Frustrating spins 1/2 on a trivalent cage of 2 triangles and 6 pentagons

All 12 sites have spin s = 1/2. H = Σ J Sᵢ·Sⱼ over 18 bonds:
J = 1 on 1–6, 2–8, 3–4, 4–5, 4–9, 5–6, 5–11, 6–7, 7–8, 7–12, 8–9, 9–10
J = x on 1–2, 1–3, 2–3, 10–11, 10–12, 11–12
As x rises from 0, bound the first point x* at which the ground state's total spin changes.

Bounds are rounded outwards (lower ones down, upper ones up), and the intercepts and slopes of the states' lines are rounded up.

Write H = A + xB. For x ≤ 0, Lieb–Mattis applies to the sublattices {1,2,3,5,7,9} and {4,6,8,10,11,12}, of spins 6×1/2 = 3 and 6×1/2 = 3, so S = 0. Let E be the lowest energy with S = 0, and F that of the other 6 sectors. Certified diagonalization (<0.1 s) gives, at x = 0:
S | multiplets | energy ≥ | slope ⟨B⟩ ≤
0 | 132 | −5.163 | 0.496
1 | 297 | −4.737 | 0.998
2 | 275 | −4.172 | 1.249
3 | 154 | −3.370 | 1.364
The 3 sectors left out have energy ≥ −1.884.

Split B into solvable pieces, with S(…) summing spins:
  0.5 S(1,2,3)² ≥ 0.5×(1/2)×(3/2) = 0.375; likewise S(10,11,12)²
Subtract the squares' s(s+1) terms, 3×0.75 = 2.25. So B ≥ 2×0.375 − 2.25 = −1.5. By Weyl, F ≥ −4.737 − 1.5x while E's state at x = 0 gives E ≤ −5.162 + 0.496x, so x* ≥ 0.425/1.996 ≥ 0.212.

E and F are concave, so they lie above their chords and below their states' lines ⟨A⟩ + x⟨B⟩. The spin holds while one of E's lines is under F's chords, and has changed once one of F's lines is under E's chords.
x = 2: E ≥ −6.982 with line −4.16 − 1.41x, and F ≥ −6.398 (S = 1) with line −3.463 − 1.467x.
  −5.162 + 0.496x minus F's chord is −0.425 at 0 and 2.228 at 2, so x* ≥ 2×0.425/2.653 ≥ 0.32.
x = 1: E ≥ −5.654 with line −4.481 − 1.171x, and F ≥ −5.054 (S = 1) with line −4.091 − 0.962x.
  [0, 1] is safe: at worst, where two of E's lines meet at 0.681/1.667, −4.959 < −4.867.
  [1, 2] is safe: at worst, where two of E's lines meet at 0.321/0.239, −6.053 < −5.516.

So S = 0 for every x up to 2, and x* is larger, if it exists. Classical spins start to cant near 0.167. Further diagonalization finds a ground state with S = 0 at x = 3, 5 and 10.